NH₃⁹⁺ as a long rectangle, lowest π state: a lower bound from the local energy, built term by term

An electron moves around these fixed nuclei, with positions (x, y, z) in bohr:
  1: charge 7 at (0.009, 0.005, 0)
  2: charge 1 at (0.009, −0.795, 0)
  3: charge 1 at (−1.591, 0.005, 0)
  4: charge 1 at (−1.591, −0.795, 0)
E is the lowest level that is odd in z. In atomic units, without the constant repulsion between the nuclei, H = −∇²/2 + V, where V is the sum over the nuclei of −(charge)/(distance from the nucleus). The lowest such state is χ = z times a positive function, as it has no nodes beyond those that its symmetry forces. Since ∇²χ = 0, ∇²(χf) = χΔf, where Δf = ∇²f + 2∇χ·∇f/χ.
A variational calculation with many Gaussians gives E ≈ −8.332 (computed). The task is to prove a lower bound without a basis set.

Terms that are alike share a coefficient, and are written as sums:
  Σ is over all the nuclei
  Σ_A is over nucleus 1
  Σ_B is over nucleus 2
  Σ_C is over nucleus 3
  Σ_D is over nucleus 4
  Σ_K is over the pair (1, 2), 0.80 apart
  Σ_M is over the pair (1, 3), 1.6 apart
  Σ_N is over the pair (2, 4), 1.6 apart
  Σ_O is over the pair (1, 4), 1.8 apart
  Σ_P is over the pair (2, 3), 1.8 apart
Inside a sum, a is the electron's distance from the first nucleus and b from the second. So |∇a| = 1 and Δa = 4/a, and c = ∇a·∇b is the cosine of the angle between the directions to the two nuclei. Also r² = x² + y² + z².

The local energy of φ = χ exp(−S) is
  W = Hφ/φ = V + ΔS/2 − |∇S|²/2.
For any state ψ of this symmetry, integration by parts gives ⟨ψ|H − W|ψ⟩ = ∫|∇ψ − ψ∇φ/φ|²/2 ≥ 0, so E ≥ inf W (Barta's inequality). Here S must be finite inside the region. It may have cusps, but no kink across a surface, which would add a delta function to W. W is concave in the coefficients of S, so optimizing them is a convex problem with one constraint for each configuration, and only a few constraints are active. Adding a multiple of f to S changes W at the rate Δf/2 − ∇S·∇f. It can raise the best bound by at most its coefficient times the sum of these rates, weighted by the active constraints' Lagrange multipliers. Limits are for ε → 0⁺. Where W diverges, the constraint is that its leading coefficient is not negative, and the rates are those of that coefficient. The rates use the printed coefficients. Multipliers and optimized values are only computed. The multipliers add up to 1, apart from those where W diverges, and negligible ones are left out. “Proved” means that W ≥ the bound was verified for all configurations by interval arithmetic on boxes, with 1/r as a coordinate far away, and with each pole bounded through its coefficient. Proved bounds are rounded down, and the gaps and their percentages come from the bounds and E as printed.

Start with S = α Σ_A(a) + β Σ_B(a) + γ Σ_C(a) + δ Σ_D(a), a product of orbitals on all the nuclei. W's poles at the nuclei must not be negative, so α ≥ 7/2, β ≥ 1/2, γ ≥ 1/2 and δ ≥ 1/2. But far away all the ∇a are parallel, so |∇S|² tends to at least 25, and the best bound is only −25/2. S needs each cusp only near its own nucleus.

Each new term comes from a scan of simple ones, with additive constants sized from the variational calculation. Every candidate in turn is added, with all the coefficients roughly optimized, and one is picked by how close its bound comes to the computed E, with a penalty for a long formula. The other candidates shown are sampled afterwards, favouring those that gain, but leaving out any that beat it or nearly tie. Pairs of the candidates shown are tried too, though some may be skipped. A pair is kept only if it looks clearly better than those tried that include the term picked and have no tiny coefficient. The search also tries dropping a term that it added earlier, or changing any additive constant in it. These tries are reported only when they are adopted.

Round 1. About 440 candidates are tried for a term ηf, including these:
  f = Σ_N(a/(a + b)), Δf = Σ_N(4/(a(a + b)) − 2(3 + c)/(a + b)² − 4a/(b(a + b)²) + 4a(1 + c)/(a + b)³).
  f = Σ_O(b/(2 + a)), Δf = Σ_O(4/(b(2 + a)) − 4b/(a(2 + a)²) − 2c/(2 + a)² + 2b/(2 + a)³).
  f = ln(5 Σ_A(exp(−2a)) + Σ_B(exp(−2a)) + Σ_C(exp(−2a)) + Σ_D(exp(−2a))).
  f = ln(0.03 Σ_A(exp(−2a)) + Σ_B(exp(−2a)) + Σ_C(exp(−2a)) + Σ_D(exp(−2a))).
  f = Σ_C(√(1 + a²)), Δf = Σ_C(5/√(1 + a²) − a²/((1 + a²)√(1 + a²))).
  f = ln(Σ_A(exp(−3a)) + 0.2 Σ_B(exp(−3a)) + Σ_C(exp(−3a)) + Σ_D(exp(−3a))).
With all the coefficients optimized again:
  f | best η | bound
  Σ_N(a/(a + b)) | no gain (meaning under about 1% of what is left to gain)
  Σ_O(b/(2 + a)) | −4.0 | −10.07
  ln(5 Σ_A(exp(−2a)) + Σ_B(exp(−2a)) + Σ_C(exp(−2a)) + Σ_D(exp(−2a))) | −0.50 | −8.43
  ln(0.03 Σ_A(exp(−2a)) + Σ_B(exp(−2a)) + Σ_C(exp(−2a)) + Σ_D(exp(−2a))) | −0.58 | −9.01
  Σ_C(√(1 + a²)) | −0.37 | −11.41
  ln(Σ_A(exp(−3a)) + 0.2 Σ_B(exp(−3a)) + Σ_C(exp(−3a)) + Σ_D(exp(−3a))) | −0.24 | −8.49
Keep ln(5 Σ_A(exp(−2a)) + Σ_B(exp(−2a)) + Σ_C(exp(−2a)) + Σ_D(exp(−2a))), so that S = α Σ_A(a) + β Σ_B(a) + γ Σ_C(a) + δ Σ_D(a) + η ln(5 Σ_A(exp(−2a)) + Σ_B(exp(−2a)) + Σ_C(exp(−2a)) + Σ_D(exp(−2a))).
With η = −0.5, δ = 0.09, γ = 0.008, β = 0.1 and α = 2.61, E ≥ −8.434 is proved, which leaves a gap of 0.10 to the computed E.
At the optimum, the active constraints are:
  (1) (−0.31, −0.37, 0.56), 0.75 from nucleus 1: multiplier 0.46
  (2) (0.31, 0.24, 0), 0.38 from nucleus 1: multiplier 0.28
  (3) (0.48, −0.24, 0), 0.53 from nucleus 1: multiplier 0.13
  (4) (−0.49, 0.44, 0), 0.66 from nucleus 1: multiplier 0.13

Round 2. About 440 candidates are tried for a term ζf, including these:
  f = ln(Σ(a)), for which, with m for the sum, ∇m = Σ((1)∇a), Δm = Σ(4/a) and Δf = Δm/m − |∇m|²/m².
  f = Σ_O(1/(a² + b²)), Δf = Σ_O(−20/(a² + b²)² + 8a²/(a² + b²)³ + 8b²/(a² + b²)³ + 16abc/(a² + b²)³).
  f = Σ_C(1/(1 + a²)), Δf = Σ_C(8a²/(1 + a²)³ − 10/(1 + a²)²).
  f = Σ_O(a/(2 + b)), Δf = Σ_O(4/(a(2 + b)) − 4a/(b(2 + b)²) − 2c/(2 + b)² + 2a/(2 + b)³).
  f = y/(0.1 + r²), Δf = 8r²y/(0.1 + r²)³ − 14y/(0.1 + r²)².
With all the coefficients optimized again:
  f | rates at (1), (2), (3), (4) | weighted sum | best ζ | bound
  ln(Σ(a)) | 0.56, −1.1, −0.68, 0.21 | −0.11 | −0.081 | −8.425
  Σ_O(1/(a² + b²)) | −0.46, 0.61, 0.48, −0.062 | 0.014 | no gain
  Σ_C(1/(1 + a²)) | −0.167, 0.479, 0.446, −1.05 | −0.021 | no gain
  Σ_O(a/(2 + b)) | −0.31, 0.36, 0.061, −0.19 | −0.059 | −0.86 | −8.395
  y/(0.1 + r²) | 1.0, −15, 3.9, −3.3 | −3.7 | −0.0069 | −8.422
Keep Σ_O(a/(2 + b)), so that S = α Σ_A(a) + β Σ_B(a) + γ Σ_C(a) + δ Σ_D(a) + η ln(5 Σ_A(exp(−2a)) + Σ_B(exp(−2a)) + Σ_C(exp(−2a)) + Σ_D(exp(−2a))) + ζ Σ_O(a/(2 + b)).
With ζ = −0.9, η = −0.46, δ = 0.04, γ = 0.033, β = 0.12 and α = 2.892, E ≥ −8.396 is proved, which leaves a gap of 0.064.
At the optimum, the active constraints are:
  (1) (−0.07, −0.33, 0.58), 0.67 from nucleus 1: multiplier 0.65
  (2) (0.01, 0.38, 0), 0.38 from nucleus 1: multiplier 0.31
  (3) (−3.4, −1.2, 0), 1.9 from nucleus 4: multiplier 0.04

Round 3. About 440 candidates are tried for a term κf, including these:
  f = ln(Σ_A(exp(−3a)) + Σ_B(exp(−3a)) + Σ_C(exp(−3a)) + 0.03 Σ_D(exp(−3a))).
  f = z²/√(0.1 + r²), Δf = −9z²/((0.1 + r²)√(0.1 + r²)) + 3r²z²/((0.1 + r²)²√(0.1 + r²)) + 6/√(0.1 + r²).
  f = ln(Σ_A(exp(−8a)) + 30 Σ_B(exp(−8a)) + Σ_C(exp(−8a)) + Σ_D(exp(−8a))).
  f = Σ_K(a/(0.5 + b)), Δf = Σ_K(4/(a(0.5 + b)) − 4a/(b(0.5 + b)²) − 2c/(0.5 + b)² + 2a/(0.5 + b)³).
  f = Σ_K(ln(1 + ab)), Δf = Σ_K(4a/(b(1 + ab)) + 4b/(a(1 + ab)) + 2c/(1 + ab) − a²/(1 + ab)² − b²/(1 + ab)² − 2abc/(1 + ab)²).
  f = Σ_O(1/(1 + ab)), Δf = Σ_O(−4a/(b(1 + ab)²) − 4b/(a(1 + ab)²) − 2c/(1 + ab)² + 2a²/(1 + ab)³ + 2b²/(1 + ab)³ + 4abc/(1 + ab)³).
With all the coefficients optimized again:
  f | rates at (1), (2), (3) | weighted sum | best κ | bound
  ln(Σ_A(exp(−3a)) + Σ_B(exp(−3a)) + Σ_C(exp(−3a)) + 0.03 Σ_D(exp(−3a))) | 0.94, −3.7, 8.8 | −0.18 | −0.017 | −8.392
  z²/√(0.1 + r²) | −1.7, 6.1, 0.83 | 0.82 | 0.0054 | −8.391
  ln(Σ_A(exp(−8a)) + 30 Σ_B(exp(−8a)) + Σ_C(exp(−8a)) + Σ_D(exp(−8a))) | −6.1, −11, 23 | −6.5 | −0.0014 | −8.386
  Σ_K(a/(0.5 + b)) | −0.82, 0.95, −0.10 | −0.24 | −0.083 | −8.381
  Σ_K(ln(1 + ab)) | 0.17, 0.89, −1.8 | 0.31 | 0.11 | −8.370
  Σ_O(1/(1 + ab)) | 0.43, −0.14, 0.33 | 0.25 | 0.025 | −8.390
Keep Σ_K(ln(1 + ab)), so that S = α Σ_A(a) + β Σ_B(a) + γ Σ_C(a) + δ Σ_D(a) + η ln(5 Σ_A(exp(−2a)) + Σ_B(exp(−2a)) + Σ_C(exp(−2a)) + Σ_D(exp(−2a))) + ζ Σ_O(a/(2 + b)) + κ Σ_K(ln(1 + ab)).
With κ = 0.11, ζ = −0.94, η = −0.36, δ = 0.01, γ = 0.063, β = 0.109 and α = 3, E ≥ −8.372 is proved, which leaves a gap of 0.040.
At the optimum, the active constraints are:
  (1) (−0.22, −0.26, 0.38), 0.52 from nucleus 1: multiplier 0.47
  (2) (0.28, 0.47, 0), 0.54 from nucleus 1: multiplier 0.45
  (3) (0.1, −1.4, 0), 0.61 from nucleus 2: multiplier 0.07
  (4) (−2.9, −1, 0), 1.3 from nucleus 4: multiplier 0.007
  (5) (−0.2, 0.6, 0), 0.63 from nucleus 1: multiplier 0.003

Round 4. About 440 candidates are tried for a term νf, including these:
  f = Σ_O((a − b)²), Δf = Σ_O(20 − 8a/b − 8b/a − 4c).
  f = Σ_M(ab/(a + b)), Δf = Σ_M(4a/(b(a + b)) + 4b/(a(a + b)) + 2c/(a + b) − 2a(3 + c)/(a + b)² − 2b(3 + c)/(a + b)² + 4ab(1 + c)/(a + b)³).
  f = ln(Σ(1/(1 + a)⁴)), for which, with m for the sum, ∇m = Σ((−4/(1 + a)⁵)∇a), Δm = Σ(20/(1 + a)⁶ − 16/(a(1 + a)⁵)) and Δf = Δm/m − |∇m|²/m².
  f = Σ_O(ab/(a + b)), Δf = Σ_O(4a/(b(a + b)) + 4b/(a(a + b)) + 2c/(a + b) − 2a(3 + c)/(a + b)² − 2b(3 + c)/(a + b)² + 4ab(1 + c)/(a + b)³).
  f = Σ_M(ln(a + b)), Δf = Σ_M(4/(a(a + b)) + 4/(b(a + b)) − 2(1 + c)/(a + b)²).
One more from the sample is left out, because its weighted sum of rates is unreliable.
With all the coefficients optimized again:
  f | rates at (1), (2), (3), (4), (5) | weighted sum | best ν | bound
  Σ_O((a − b)²) | 6.8, −8.3, 2.6, −3.2, 0.57 | −0.38 | no gain
  Σ_M(ab/(a + b)) | 0.045, −0.30, −1.2, −1.5, −0.45 | −0.21 | −0.033 | −8.364
  ln(Σ(1/(1 + a)⁴)) | −0.52, 1.9, 2.5, 4.2, 2.4 | 0.82 | 0.013 | −8.360
  Σ_O(ab/(a + b)) | 0.050, −0.29, −0.94, −1.5, −0.53 | −0.18 | −0.047 | −8.364
  Σ_M(ln(a + b)) | 0.92, −0.97, −1.3, −1.3, −0.058 | −0.10 | −0.011 | −8.369
Keep ln(Σ(1/(1 + a)⁴)), so that S = α Σ_A(a) + β Σ_B(a) + γ Σ_C(a) + δ Σ_D(a) + η ln(5 Σ_A(exp(−2a)) + Σ_B(exp(−2a)) + Σ_C(exp(−2a)) + Σ_D(exp(−2a))) + ζ Σ_O(a/(2 + b)) + κ Σ_K(ln(1 + ab)) + ν ln(Σ(1/(1 + a)⁴)).
With ν = 0.013, κ = 0.12, ζ = −0.93, η = −0.39, δ = 0.008, γ = 0.067, β = 0.1076 and α = 2.961, E ≥ −8.362 is proved, which leaves a gap of 0.030.
At the optimum, the active constraints are:
  (1) (−0.16, −0.3, 0.56), 0.66 from nucleus 1: multiplier 0.52
  (2) (−0.31, 0.68, 0), 0.75 from nucleus 1: multiplier 0.23
  (3) (0.36, 0.38, 0), 0.51 from nucleus 1: multiplier 0.11
  (4) (0.16, −0.07, 0), 0.17 from nucleus 1: multiplier 0.08
  (5) (−3, −1, 0), 1.4 from nucleus 4: multiplier 0.04
  (6) (0.1, −1.5, 0), 0.71 from nucleus 2: multiplier 0.02

Round 5. About 430 candidates are tried for a term τf, including these:
  f = ln(Σ_A(exp(−3a)) + 1.5 Σ_B(exp(−3a)) + Σ_C(exp(−3a)) + Σ_D(exp(−3a))).
  f = Σ_D(1/(0.1 + a²)), Δf = Σ_D(8a²/(0.1 + a²)³ − 10/(0.1 + a²)²).
  f = y²/(1 + r²)², Δf = 2/(1 + r²)² − 36y²/(1 + r²)³ + 24r²y²/(1 + r²)⁴.
  f = ln(Σ_A(exp(−3a)) + 0.2 Σ_B(exp(−3a)) + Σ_C(exp(−3a)) + Σ_D(exp(−3a))).
  f = y²/(0.3 + r²)², Δf = 2/(0.3 + r²)² − 36y²/(0.3 + r²)³ + 24r²y²/(0.3 + r²)⁴.
With all the coefficients optimized again:
  f | rates at (1), (2), (3), (4), (5), (6) | weighted sum | best τ | bound
  ln(Σ_A(exp(−3a)) + 1.5 Σ_B(exp(−3a)) + Σ_C(exp(−3a)) + Σ_D(exp(−3a))) | 0.585, 3.72, 0.781, −19.7, 7.73, 3.26 | 0.044 | no gain
  Σ_D(1/(0.1 + a²)) | −0.17, 0.35, 0.56, 0.61, 2.2, 0.48 | 0.20 | 0.0030 | −8.3596
  y²/(1 + r²)² | −0.083, −1.8, −1.2, 0.69, 0.021, −0.12 | −0.54 | −0.0061 | −8.3585
  ln(Σ_A(exp(−3a)) + 0.2 Σ_B(exp(−3a)) + Σ_C(exp(−3a)) + Σ_D(exp(−3a))) | 1.71, 3.35, −0.00930, −23.7, 7.72, 4.61 | 0.16 | 0.038 | −8.3537
  y²/(0.3 + r²)² | −0.11, −4.3, −6.7, 5.4, 0.027, 0.49 | −1.3 | no gain
Keep ln(Σ_A(exp(−3a)) + 0.2 Σ_B(exp(−3a)) + Σ_C(exp(−3a)) + Σ_D(exp(−3a))), so that S = α Σ_A(a) + β Σ_B(a) + γ Σ_C(a) + δ Σ_D(a) + η ln(5 Σ_A(exp(−2a)) + Σ_B(exp(−2a)) + Σ_C(exp(−2a)) + Σ_D(exp(−2a))) + ζ Σ_O(a/(2 + b)) + κ Σ_K(ln(1 + ab)) + ν ln(Σ(1/(1 + a)⁴)) + τ ln(Σ_A(exp(−3a)) + 0.2 Σ_B(exp(−3a)) + Σ_C(exp(−3a)) + Σ_D(exp(−3a))).
With τ = 0.04, ν = 0.013, κ = 0.11, ζ = −0.96, η = −0.48, δ = 0.005, γ = 0.065, β = 0.106 and α = 2.921, E ≥ −8.355 is proved, which leaves a gap of 0.023.
At the optimum, the active constraints are:
  (1) (−0.14, −0.21, 0.59), 0.65 from nucleus 1: multiplier 0.59
  (2) (−0.67, 0.65, 0), 0.94 from nucleus 1: multiplier 0.15
  (3) (0.43, 0.21, 0), 0.47 from nucleus 1: multiplier 0.1
  (4) (0.19, −0.06, 0), 0.19 from nucleus 1: multiplier 0.09
  (5) (−3.1, −1.1, 0), 1.5 from nucleus 4: multiplier 0.04
  (6) (0.2, −1.4, 0), 0.63 from nucleus 2: multiplier 0.03

Round 6. About 430 candidates are tried for a term ξf, including these:
  f = Σ_M(a/(2 + b)), Δf = Σ_M(4/(a(2 + b)) − 4a/(b(2 + b)²) − 2c/(2 + b)² + 2a/(2 + b)³).
  f = ln(Σ_A(exp(−4a)) + Σ_B(exp(−4a)) + Σ_C(exp(−4a)) + 10 Σ_D(exp(−4a))).
  f = Σ_A(1/(0.1 + a²)), Δf = Σ_A(8a²/(0.1 + a²)³ − 10/(0.1 + a²)²).
  f = Σ_P(ab/(2 + a + b)), Δf = Σ_P(4a/(b(2 + a + b)) + 4b/(a(2 + a + b)) + 2c/(2 + a + b) − 2a(3 + c)/(2 + a + b)² − 2b(3 + c)/(2 + a + b)² + 4ab(1 + c)/(2 + a + b)³).
  f = Σ_N(1/(a² + b²)), Δf = Σ_N(−20/(a² + b²)² + 8a²/(a² + b²)³ + 8b²/(a² + b²)³ + 16abc/(a² + b²)³).
With all the coefficients optimized again:
  f | rates at (1), (2), (3), (4), (5), (6) | weighted sum | best ξ | bound
  Σ_M(a/(2 + b)) | −0.15, −0.63, 0.15, 1.8, −0.28, −0.42 | −0.030 | −0.49 | −8.3488
  ln(Σ_A(exp(−4a)) + Σ_B(exp(−4a)) + Σ_C(exp(−4a)) + 10 Σ_D(exp(−4a))) | 2.9, 5.0, −1.1, −24, 10, 3.2 | 0.69 | 0.0097 | −8.3492
  Σ_A(1/(0.1 + a²)) | 10.4, 5.57, 12.5, −136, 0.207, 2.14 | −3.9 | −0.000086 | −8.3534
  Σ_P(ab/(2 + a + b)) | 0.14, 0.16, −0.69, 0.61, −1.4, −0.39 | 0.025 | 0.023 | −8.3534
  Σ_N(1/(a² + b²)) | −0.089, 0.35, 0.50, 0.33, 0.23, 0.47 | 0.10 | 0.0037 | −8.3534
Keep Σ_M(a/(2 + b)), so that S = α Σ_A(a) + β Σ_B(a) + γ Σ_C(a) + δ Σ_D(a) + η ln(5 Σ_A(exp(−2a)) + Σ_B(exp(−2a)) + Σ_C(exp(−2a)) + Σ_D(exp(−2a))) + ζ Σ_O(a/(2 + b)) + κ Σ_K(ln(1 + ab)) + ν ln(Σ(1/(1 + a)⁴)) + τ ln(Σ_A(exp(−3a)) + 0.2 Σ_B(exp(−3a)) + Σ_C(exp(−3a)) + Σ_D(exp(−3a))) + ξ Σ_M(a/(2 + b)).
With ξ = −0.5, τ = 0.07, ν = 0.02, κ = 0.11, ζ = −0.43, η = −0.582, δ = 0.045, γ = 0.024, β = 0.085 and α = 2.8363, E ≥ −8.349 is proved, which leaves a gap of 0.017.

In all, S = 2.8363 Σ_A(a) + 0.085 Σ_B(a) + 0.024 Σ_C(a) + 0.045 Σ_D(a) − 0.582 ln(5 Σ_A(exp(−2a)) + Σ_B(exp(−2a)) + Σ_C(exp(−2a)) + Σ_D(exp(−2a))) − 0.43 Σ_O(a/(2 + b)) + 0.11 Σ_K(ln(1 + ab)) + 0.02 ln(Σ(1/(1 + a)⁴)) + 0.07 ln(Σ_A(exp(−3a)) + 0.2 Σ_B(exp(−3a)) + Σ_C(exp(−3a)) + Σ_D(exp(−3a))) − 0.5 Σ_M(a/(2 + b))
gives E ≥ −8.349. The gap is 0.20% of the binding energy, −E.